Casimir bounds for Cu₈ as a centred wheel with 7 spokes

All 8 sites are Cu²⁺ (s = 1/2). H = Σ J Sᵢ·Sⱼ over 14 bonds (model values, cm⁻¹):
J = 30 on 1–8, 2–8, 3–8, 4–8, 5–8, 6–8, 7–8
J = 20 on 1–2, 1–7, 2–3, 3–4, 4–5, 5–6, 6–7
Bound E₀, the lowest of its 256 energies, by splitting H into solvable pieces.

Bounds are rounded outwards (lower ones down, upper ones up). Gaps, the slack and its shares come from the printed numbers.

If H is a sum of pieces, E₀ is at least the sum of their lowest eigenvalues. S(A) sums the spins on the sites A, so S(A)² = Σ s(s+1) + 2Σ Sᵢ·Sⱼ. Two such spins of sizes a and b, coupled to c (written a ⊗ b → c), have S(A)·S(B) = [c(c+1) − a(a+1) − b(b+1)]/2. Images are under the 14 symmetries generated by (2 7)(3 6)(4 5) and (1 2 3 4 5 6 7).

Minimizing each bond, E₀ ≥ −7×20×(1/2)×(1/2 + 1) − 7×30×(1/2)×(1/2 + 1) = −262.5. That would need S₈·S(1…7) = −7×0.75 = −5.25, below its minimum −2.25.

A star is a site with some of its neighbours. A linear program shares the couplings among stars:
  20 S₈·S(1…7) ≥ −20×(1/2)×(7/2 + 1) = −45
  10 S₁·S(2,7,8) ≥ −10×(1/2)×(3/2 + 1) = −12.5 [7 images]
Pairs in several pieces get their full J: 2×10 = 20 on 1–2; 20 + 10 = 30 on 1–8 (and pairs equivalent by symmetry). So E₀ ≥ −45 − 7×12.5 = −132.5. No weights do better: ⟨Sᵢ·Sⱼ⟩ = −13/28 on 1–2, 1–7, 2–3, 3–4, 4–5, 5–6, 6–7; −9/28 on 1–8, 2–8, 3–8, 4–8, 5–8, 6–8, 7–8 obeys all such inequalities at this energy. But it makes S(1,2,8)² = 2.25 + 2×(−13/28 − 2×9/28) = 1/28, below its minimum 0.75.

Adding triangles:
  2.5 S₁·S(2,7) ≥ −2.5×(1/2)×(1 + 1) = −2.5; likewise S₂·S(1,3), S₃·S(2,4), S₄·S(3,5), S₅·S(4,6), S₆·S(5,7) and S₇·S(1,6)
  7.5 S(1,2,8)² ≥ 7.5×(1/2)×(3/2) = 5.625; likewise S(1,7,8)², S(2,3,8)², S(3,4,8)², S(4,5,8)², S(5,6,8)² and S(6,7,8)²
Pairs in several pieces get their full J: 15 + 2×2.5 = 20 on 1–2; 2×15 = 30 on 1–8 (and pairs equivalent by symmetry). Subtract the squares' s(s+1) terms, 157.5×0.75 = 118.125. So E₀ ≥ −7×2.5 + 7×5.625 − 118.125 = −96.25. Bicliques such as S(1,3)·S(2,8) gain nothing.

S(A)², S(B)² and S(A)·S(B) commute, so mixed pieces are solvable too, bonded or not:
  30 S₈·S(1…7) + 5 S(1…7)² is least at 1/2 ⊗ 3/2 → 1: 30×(−5/4) + 5×(15/4) = −75/4
  −(490/79) S₁·S(3,4,5,6) + (245/158) S(3,4,5,6)² is least at 1/2 ⊗ 1 → 3/2: −(490/79)×(1/2) + (245/158)×2 = 0 [7 images]
  −(30/79) S(1,2)·S(4,5,6) + (15/158) S(1,2)² + (10/79) S(4,5,6)² is least at 1 ⊗ 3/2 → 5/2: −(30/79)×(3/2) + (15/158)×2 + (10/79)×(15/4) = 15/158 [7 images]
  −(130/79) S₁·S(3,6) + (65/158) S(3,6)² is least at 1/2 ⊗ 1 → 3/2: −(130/79)×(1/2) + (65/158)×2 = 0 [7 images]
Pairs in several pieces get their full J: 10 + 3×245/79 + 2×20/79 + 15/79 = 20 on 1–2; 10 + 2×245/79 + 20/79 − 2×30/79 − 2×130/79 − 2×490/79 = 0 on 1–3; 10 + 245/79 + 65/79 − 4×30/79 − 2×490/79 = 0 on 1–4 (and pairs equivalent by symmetry). Subtract the squares' s(s+1) terms, (6965/79)×(3/4) = 20895/316. So E₀ ≥ −75/4 + 7×15/158 − 20895/316 = −13305/158.

Any state's mean energy bounds E₀ from above. A collinear state with 2, 3, 5, 7 down frustrates 1–8, 2–3, 4–8, 6–8 and gives −4×7.5 − 6×5 + 5 + 3×7.5 = −32.5. In a coupled state Sᵢ acts as gᵢS(A) (projection theorem), with g = 1 at first. Joining A to B adds the energy K times the product S(A)·S(B), where K = Σ J gᵢgⱼ over the bonds between them:
  Align S(1,3) to 1: g = 1/2.
  Align S(7,8) to 1: g = 1/2, inner bonds 30×0.25 = 7.5.
  S₄ with S₅, 1/2 ⊗ 1/2 → 0: product (0 − 0.75 − 0.75)/2 = −0.75, K = 20, energy −15.
  S(1,3) with S₂, 1 ⊗ 1/2 → 1/2: product (0.75 − 2 − 0.75)/2 = −1, K = 2×20×(1/2) = 20, energy −20; g scales by (2 − 1)/0.75 = 4/3 and −1/3.
  S₆ with S(7,8), 1/2 ⊗ 1 → 1/2: product (0.75 − 0.75 − 2)/2 = −1, K = 20×(1/2) + 30×(1/2) = 25, energy −25; g scales by (0.75 − 1)/0.75 = −1/3 and 4/3.
  S(1,2,3) with S(6,7,8), 1/2 ⊗ 1/2 → 0: product (0 − 0.75 − 0.75)/2 = −0.75, K = 20×(2/3)×(2/3) + 2×30×(2/3)×(2/3) + 30×(−1/3)×(2/3) = 260/9, energy −65/3.
So E₀ ≤ 7.5 − 15 − 20 − 25 − 65/3 = −445/6, with S = 0.

method | certified E₀ | relative gap to −79.603
14 bonds | ≥ −262.500 | 230%
+ 148 stars | ≥ −132.500 | 66%
+ 7 triangles | ≥ −96.250 | 21%
+ 7 bicliques | ≥ −96.250 | 21%
22 pieces as above | ≥ −84.209 | 5.8%
SDP, ⟨O†O⟩ ≥ 0 for O linear in the spins (4 moments, <0.1 s) | ≥ −125.672 | 58%
SDP, O quadratic (25 moments, <0.1 s) | ≥ −81.615 | 2.5%
collinear | ≤ −32.500 | 59%
coupled | ≤ −74.166 | 6.8%
diagonalization (blocks ≤ 28, <0.1 s) | −79.604 to −79.603 | 0

Uncertified ⟨Sᵢ·Sⱼ⟩, averaged over images, in one of the degenerate ground states (coupled state in brackets): −0.408 (−0.369) on 1–2, −0.107 (−0.107) on 1–8. The last split's slack, −79.603 + 84.209 = 4.606, divides among its pieces by how far their means in that state (from unrounded correlations) exceed their minima:
piece | mean | minimum | share with images
−(490/79) S₁·S(3,4,5,6) + (245/158) S(3,4,5,6)² | 0.467 | 0 | 71%
−(130/79) S₁·S(3,6) + (65/158) S(3,6)² | 0.138 | 0 | 21%
−(30/79) S(1,2)·S(4,5,6) + (15/158) S(1,2)² + (10/79) S(4,5,6)² | 0.147 | 15/158 | 8%
30 S₈·S(1…7) + 5 S(1…7)² | −18.75 | −18.75 | 0%

Diagonalization finds S = 0 for the ground state. It puts other total spins, led by 1, above −73.626, so at least 5.977 cm⁻¹ higher.